H₆⁵⁺ as a regular octahedron: a lower bound from the local energy of a combination of Slater functions

An electron moves around these fixed nuclei, with positions (x, y, z) in bohr:
  1: charge 1 at (1.98, 0, 0)
  2: charge 1 at (0, 1.98, 0)
  3: charge 1 at (−1.98, 0, 0)
  4: charge 1 at (0, −1.98, 0)
  5: charge 1 at (0, 0, 1.98)
  6: charge 1 at (0, 0, −1.98)
E is the ground-state energy. In atomic units, without the constant repulsion between the nuclei, H = −∇²/2 + V, where V is the sum over the nuclei of −(charge)/(distance from the nucleus). Write Δ for ∇².
A variational calculation with many Gaussians gives E ≈ −2.5715 (computed). The task is to prove a lower bound without a basis set.

Terms that are alike share a coefficient, and are written as sums:
  Σ is over all the nuclei
  Σ_K is over the pairs (1, 2), (1, 4), (1, 5), (1, 6), (2, 3), (2, 5), (2, 6), (3, 4), (3, 5), (3, 6), (4, 5) and (4, 6), 2.8 apart
  Σ_L is over the pairs (1, 3), (2, 4) and (5, 6), 4.0 apart
  Σ_T is over the triples (1, 2, 5), (1, 2, 6), (1, 4, 5), (1, 4, 6), (2, 3, 5), (2, 3, 6), (3, 4, 5) and (3, 4, 6)
Inside a sum, a, b and d are the electron's distances from the first, second and third nucleus. So |∇a| = 1 and Δa = 2/a, and c = ∇a·∇b is the cosine of the angle between the directions to the two nuclei. Also r² = x² + y² + z².

For a positive function P, which may have cusps but no kink across a surface, the local energy of φ = P is
  W = Hφ/φ = V − ΔP/(2P).
For any state ψ, integration by parts gives ⟨ψ|H − W|ψ⟩ = ∫|∇ψ − ψ∇φ/φ|²/2 ≥ 0, so E ≥ inf W (Barta's inequality). If P is a linear combination of fixed functions, W ≥ a given bound is one linear constraint on the coefficients for each point, so the best bound comes from linear programs, and needs no integrals. Only a few constraints are active. Adding a multiple of f to P changes W at the rate ((V − W)f − Δf/2)/P. The sum of these rates, weighted by the active constraints' Lagrange multipliers, is the rate at which the best bound starts to change, so it gives the coefficient's sign. The exception is an f that outgrows P far away, as a negative coefficient would then make P negative. Limits are for ε → 0⁺. Where W diverges, the constraint is that its leading coefficient is not negative, and the rates are those of that coefficient. The rates use the printed coefficients. Multipliers and optimized values are only computed. The multipliers add up to 1, apart from those where W diverges, and negligible ones are left out. “Proved” means that P > 0 and W ≥ the bound were verified for all configurations by interval arithmetic on boxes, with 1/r as a coordinate far away, and with each pole bounded through its coefficient. Proved bounds are rounded down, and the gaps and their percentages come from the bounds and E as printed.

Far away, W tends to −k²/2 if P falls off as exp(−kr), so the bound can only approach E if k ≤ √(−2E) ≈ 2.27. Start with equal orbitals on all the nuclei, P = Σ(exp(−2a)). At a nucleus, W has a pole with coefficient 2/P minus the charge. For one nucleus of each kind:
  nucleus 1: P ≈ 1.015, coefficient 0.970
No pole is negative, and E ≥ −4.03 is proved, which leaves a gap of 1.5 to the computed E. W is lowest at (0, 0, 0), 2.0 from nuclei 1, 2, 3, 4, 5 and 6, which is constraint (1).

Each new term comes from a scan of simple ones, with exponents and constants sized from the variational calculation. Every candidate in turn is added, with all the coefficients roughly optimized, and is set aside if that fails or makes them very large. One of the rest is picked by how close its bound comes to the computed E, with a penalty for a long formula. The other candidates shown are sampled afterwards, favouring those that gain, but leaving out any that beat it or nearly tie. Pairs of the candidates shown are tried too, though some may be skipped. A pair is kept only if it looks clearly better than those tried that include the term picked and have no tiny coefficient. The search also tries dropping a term that it added earlier. These tries are reported only when they are adopted.

Round 1. About 50 candidates are tried for a term βf, including these:
  f = Σ_K((a − b) exp(−2a) + (b − a) exp(−2b)), Δf = Σ_K((2/a − 2/b − 8 + 4b/a + 4a − 4b + 4c) exp(−2a) + (−2/a + 2/b − 8 + 4a/b − 4a + 4b + 4c) exp(−2b)).
  f = Σ_L((a + b) exp(−a − b)), Δf = Σ_L((2/a + 2/b − 8 − 2a/b − 2b/a + 2a + 2b − 4c + 2ac + 2bc) exp(−a − b)). It outgrows P far away, so β ≥ 0.
  f = exp(−2√(5 + r²)), Δf = (4r²/(5 + r²) + 2r²/((5 + r²)√(5 + r²)) − 6/√(5 + r²)) exp(−2√(5 + r²)).
  f = Σ_L(exp(−1.5a − 1.5b)), Δf = Σ_L((−3/a − 3/b + 4.5 + 4.5c) exp(−1.5a − 1.5b)).
  f = Σ_K((a + b) exp(−a − b)), Δf = Σ_K((2/a + 2/b − 8 − 2a/b − 2b/a + 2a + 2b − 4c + 2ac + 2bc) exp(−a − b)). It outgrows P far away, so β ≥ 0.
  f = Σ_L((a² − b²) exp(−3a) + (b² − a²) exp(−3b)), Δf = Σ_L((−18a + 6b²/a + 9a² − 9b² + 12bc) exp(−3a) + (6a²/b − 18b − 9a² + 12ac + 9b²) exp(−3b)).
With all the coefficients optimized again:
  f | rate at (1) | best β | bound
  Σ_K((a − b) exp(−2a) + (b − a) exp(−2b)) | 8 | 0.065 | −3.50
  Σ_L((a + b) exp(−a − b)) | 3.5 | 5.8 | −2.70
  exp(−2√(5 + r²)) | 0.23 | 78 | −2.87
  Σ_L(exp(−1.5a − 1.5b)) | 0.17 | 30 | −3.44
  Σ_K((a + b) exp(−a − b)) | 9.9 | 2.6 | −2.83
  Σ_L((a² − b²) exp(−3a) + (b² − a²) exp(−3b)) | 3.3 | 0.031 | −3.92
Keep Σ_L((a + b) exp(−a − b)), so that P = Σ(exp(−2a)) + β Σ_L((a + b) exp(−a − b)).
With β = 6, E ≥ −2.701 is proved, which leaves a gap of 0.13.
At the optimum, the active constraint is:
  (1) (1.45, 0, 0.43), 0.68 from nucleus 1: multiplier 1

Round 2. About 50 candidates are tried for a term γf, including these:
  f = exp(−3√(5 + r²)), Δf = (9r²/(5 + r²) + 3r²/((5 + r²)√(5 + r²)) − 9/√(5 + r²)) exp(−3√(5 + r²)).
  f = Σ_L(exp(−a − b)/(a + b)), Δf = Σ_L((−2/(a(a + b)) − 2/(b(a + b)) + 2(1 + c)/(a + b) − 2/(a(a + b)²) − 2/(b(a + b)²) + 4(1 + c)/(a + b)² + 4(1 + c)/(a + b)³) exp(−a − b)).
  f = Σ_K(exp(−2b)/(1 + a) + exp(−2a)/(1 + b)), Δf = Σ_K((−4/(a(1 + b)) + 4/(1 + b) − 2/(b(1 + b)²) + 4c/(1 + b)² + 2/(1 + b)³) exp(−2a) + (−4/(b(1 + a)) + 4/(1 + a) − 2/(a(1 + a)²) + 4c/(1 + a)² + 2/(1 + a)³) exp(−2b)).
  f = Σ_L((a − b)² exp(−a − b)), Δf = Σ_L((4(a − b)/a − 2(a − b)²/a − 4(a − b)/b − 2(a − b)²/b + 4(1 − c) + 2(1 + c)(a − b)²) exp(−a − b)).
With all the coefficients optimized again:
  f | rate at (1) | best γ | bound
  exp(−3√(5 + r²)) | −0.00017 | −250 | −2.667
  Σ_L(exp(−a − b)/(a + b)) | 0.0015 | 4.8 | −2.698
  Σ_K(exp(−2b)/(1 + a) + exp(−2a)/(1 + b)) | 0.085 | 1.3 | −2.675
  Σ_L((a − b)² exp(−a − b)) | 0.097 | 2.0 | −2.628
Keep Σ_L((a − b)² exp(−a − b)), so that P = Σ(exp(−2a)) + β Σ_L((a + b) exp(−a − b)) + γ Σ_L((a − b)² exp(−a − b)).
With γ = 2 and β = 10, E ≥ −2.629 is proved, which leaves a gap of 0.058.
At the optimum, the active constraints are:
  (1) (1.61, 0, 0.95), 1.0 from nucleus 1: multiplier 0.62
  (2) (0.3, 2.8, 0), 0.87 from nucleus 2: multiplier 0.38

Round 3. So far k = 2. Try other values in P = Σ(exp(−ka)) + β Σ_L((a + b) exp(−0.5ka − 0.5kb)) + γ Σ_L((a − b)² exp(−0.5ka − 0.5kb)), optimizing the coefficients for each:
  k = 1.6: set aside (meaning that the optimization failed, or made a coefficient far larger)
  k = 1.8: −2.658
  k = 1.9: −2.614
  k = 2: −2.629
  k = 2.1: set aside
  k = 2.2: set aside
Keep k = 1.9, so that P = Σ(exp(−1.9a)) + β Σ_L((a + b) exp(−0.95a − 0.95b)) + γ Σ_L((a − b)² exp(−0.95a − 0.95b)).
With γ = 2.5 and β = 11.5, E ≥ −2.616 is proved, which leaves a gap of 0.045.
At the optimum, the active constraints are:
  (1) (0, 0, 1.1), 0.88 from nucleus 5: multiplier 0.83
  (2) (0, 2.5, 0), 0.52 from nucleus 2: multiplier 0.17

Round 4. About 45 candidates are tried for a term δf, including these:
  f = Σ_T(abd exp(−0.64a − 0.64b − 0.64d)).
  f = Σ_L(ab exp(−1.5a − 1.5b)), Δf = Σ_L((2a/b + 2b/a − 6a − 6b + 2c + 4.5ab − 3ac − 3bc + 4.5abc) exp(−1.5a − 1.5b)).
  f = Σ_L((a² − b²) exp(−6a) + (b² − a²) exp(−6b)), Δf = Σ_L((−36a + 12b²/a + 36a² − 36b² + 24bc) exp(−6a) + (12a²/b − 36b − 36a² + 24ac + 36b²) exp(−6b)).
  f = Σ_K(ab exp(−0.95a − 0.95b)), Δf = Σ_K((2a/b + 2b/a − 1.9a(2 + c) − 1.9b(2 + c) + 2c + 1.805ab(1 + c)) exp(−0.95a − 0.95b)). It outgrows P far away, so δ ≥ 0.
  f = Σ_L((a + b)² exp(−0.95a − 0.95b)), Δf = Σ_L((4(a + b)/a − 1.9(a + b)²/a + 4(a + b)/b − 1.9(a + b)²/b + 4(1 + c) − 7.6(1 + c)(a + b) + 1.805(1 + c)(a + b)²) exp(−0.95a − 0.95b)). It outgrows P far away, so δ ≥ 0.
  f = Σ_T((a + b + d) exp(−0.64a − 0.64b − 0.64d)).
  f = Σ(exp(−3a)), Δf = Σ((9 − 6/a) exp(−3a)).
With all the coefficients optimized again:
  f | rates at (1), (2) | weighted sum | best δ | bound
  Σ_T(abd exp(−0.64a − 0.64b − 0.64d)) | −0.12, −0.33 | −0.16 | −0.0031 | −2.614
  Σ_L(ab exp(−1.5a − 1.5b)) | 0.0013, −0.0014 | 0.00084 | 29 | −2.602
  Σ_L((a² − b²) exp(−6a) + (b² − a²) exp(−6b)) | 0.26, 2.7 | 0.67 | 0.0042 | −2.612
  Σ_K(ab exp(−0.95a − 0.95b)) | −0.063, −0.18 | −0.083 | no gain (meaning under about 1% of what is left to gain)
  Σ_L((a + b)² exp(−0.95a − 0.95b)) | −0.040, −0.11 | −0.052 | no gain
  Σ_T((a + b + d) exp(−0.64a − 0.64b − 0.64d)) | −0.011, −0.11 | −0.028 | −0.45 | −2.609
  Σ(exp(−3a)) | −0.046, 0.064 | −0.027 | −0.17 | −2.611
Keep Σ_L(ab exp(−1.5a − 1.5b)), so that P = Σ(exp(−1.9a)) + β Σ_L((a + b) exp(−0.95a − 0.95b)) + γ Σ_L((a − b)² exp(−0.95a − 0.95b)) + δ Σ_L(ab exp(−1.5a − 1.5b)).
With δ = 30, γ = 3.6 and β = 10, E ≥ −2.603 is proved, which leaves a gap of 0.032.
At the optimum, the active constraints are:
  (1) (0, 1.4, 0.9), 1.1 from nucleus 2: multiplier 0.77
  (2) (0, 2.6, 0), 0.62 from nucleus 2: multiplier 0.23

Round 5. About 40 candidates are tried for a term ηf, including these:
  f = Σ(a² exp(−3a)), Δf = Σ((6 − 18a + 9a²) exp(−3a)).
  f = Σ_K((a² − b²) exp(−6a) + (b² − a²) exp(−6b)), Δf = Σ_K((−36a + 12b²/a + 36a² − 36b² + 24bc) exp(−6a) + (12a²/b − 36b − 36a² + 24ac + 36b²) exp(−6b)).
  f = Σ_K(ab exp(−1.5a − 1.5b)), Δf = Σ_K((2a/b + 2b/a − 6a − 6b + 2c + 4.5ab − 3ac − 3bc + 4.5abc) exp(−1.5a − 1.5b)).
  f = Σ(exp(−3a)).
With all the coefficients optimized again:
  f | rates at (1), (2) | weighted sum | best η | bound
  Σ(a² exp(−3a)) | 0.011, 0.070 | 0.025 | 0.19 | −2.599
  Σ_K((a² − b²) exp(−6a) + (b² − a²) exp(−6b)) | 0.24, 4.5 | 1.2 | 0.0015 | −2.601
  Σ_K(ab exp(−1.5a − 1.5b)) | 0.013, 0.0037 | 0.011 | 1.8 | −2.590
  Σ(exp(−3a)) | −0.044, −0.013 | −0.037 | −0.13 | −2.598
Keep Σ_K(ab exp(−1.5a − 1.5b)), so that P = Σ(exp(−1.9a)) + β Σ_L((a + b) exp(−0.95a − 0.95b)) + γ Σ_L((a − b)² exp(−0.95a − 0.95b)) + δ Σ_L(ab exp(−1.5a − 1.5b)) + η Σ_K(ab exp(−1.5a − 1.5b)).
With η = 1.8, δ = 30, γ = 4.2 and β = 9.8, E ≥ −2.5903 is proved, which leaves a gap of 0.019.
At the optimum, the active constraints are:
  (1) (1, 0, 1), 1.4 from nuclei 1 and 5: multiplier 0.81
  (2) (1.7, 0, 0), 0.28 from nucleus 1: multiplier 0.1
  (3) (0, 2.7, 0), 0.72 from nucleus 2: multiplier 0.09

Round 6. About 35 candidates are tried for a term ζf, including these:
  f = Σ_K((a + b) exp(−0.95a − 0.95b)), Δf = Σ_K((2/a − 1.9(a + b)/a + 2/b − 1.9(a + b)/b − 3.8(1 + c) + 1.805(1 + c)(a + b)) exp(−0.95a − 0.95b)).
  f = Σ_K(exp(−0.95a − 0.95b)/(a + b)), Δf = Σ_K((−1.9/(a(a + b)) − 1.9/(b(a + b)) + 1.805(1 + c)/(a + b) − 2/(a(a + b)²) − 2/(b(a + b)²) + 3.8(1 + c)/(a + b)² + 4(1 + c)/(a + b)³) exp(−0.95a − 0.95b)).
  f = Σ(a² exp(−1.9a)), Δf = Σ((6 − 11.4a + 3.61a²) exp(−1.9a)). It outgrows P far away, so ζ ≥ 0.
  f = Σ_K((a + b)² exp(−0.95a − 0.95b)), Δf = Σ_K((4(a + b)/a − 1.9(a + b)²/a + 4(a + b)/b − 1.9(a + b)²/b + 4(1 + c) − 7.6(1 + c)(a + b) + 1.805(1 + c)(a + b)²) exp(−0.95a − 0.95b)). It outgrows P far away, so ζ ≥ 0.
With all the coefficients optimized again:
  f | rates at (1), (2), (3) | weighted sum | best ζ | bound
  Σ_K((a + b) exp(−0.95a − 0.95b)) | 0.010, −0.27, 0.012 | −0.018 | −0.32 | −2.5846
  Σ_K(exp(−0.95a − 0.95b)/(a + b)) | 0.0049, 0.034, −0.016 | 0.0059 | 0.68 | −2.5867
  Σ(a² exp(−1.9a)) | 0.022, −0.44, −0.025 | −0.028 | no gain
  Σ_K((a + b)² exp(−0.95a − 0.95b)) | −0.00069, −1.9, 0.26 | −0.17 | no gain
Keep Σ_K((a + b) exp(−0.95a − 0.95b)), so that P = Σ(exp(−1.9a)) + β Σ_L((a + b) exp(−0.95a − 0.95b)) + γ Σ_L((a − b)² exp(−0.95a − 0.95b)) + δ Σ_L(ab exp(−1.5a − 1.5b)) + η Σ_K(ab exp(−1.5a − 1.5b)) + ζ Σ_K((a + b) exp(−0.95a − 0.95b)).
With ζ = −0.3, η = 2.7, δ = 20, γ = 3.37 and β = 8.97, E ≥ −2.5848 is proved, which leaves a gap of 0.013.

In all, P = Σ(exp(−1.9a)) + 8.97 Σ_L((a + b) exp(−0.95a − 0.95b)) + 3.37 Σ_L((a − b)² exp(−0.95a − 0.95b)) + 20 Σ_L(ab exp(−1.5a − 1.5b)) + 2.7 Σ_K(ab exp(−1.5a − 1.5b)) − 0.3 Σ_K((a + b) exp(−0.95a − 0.95b))
gives E ≥ −2.5848. The gap is 0.52% of the binding energy, −E.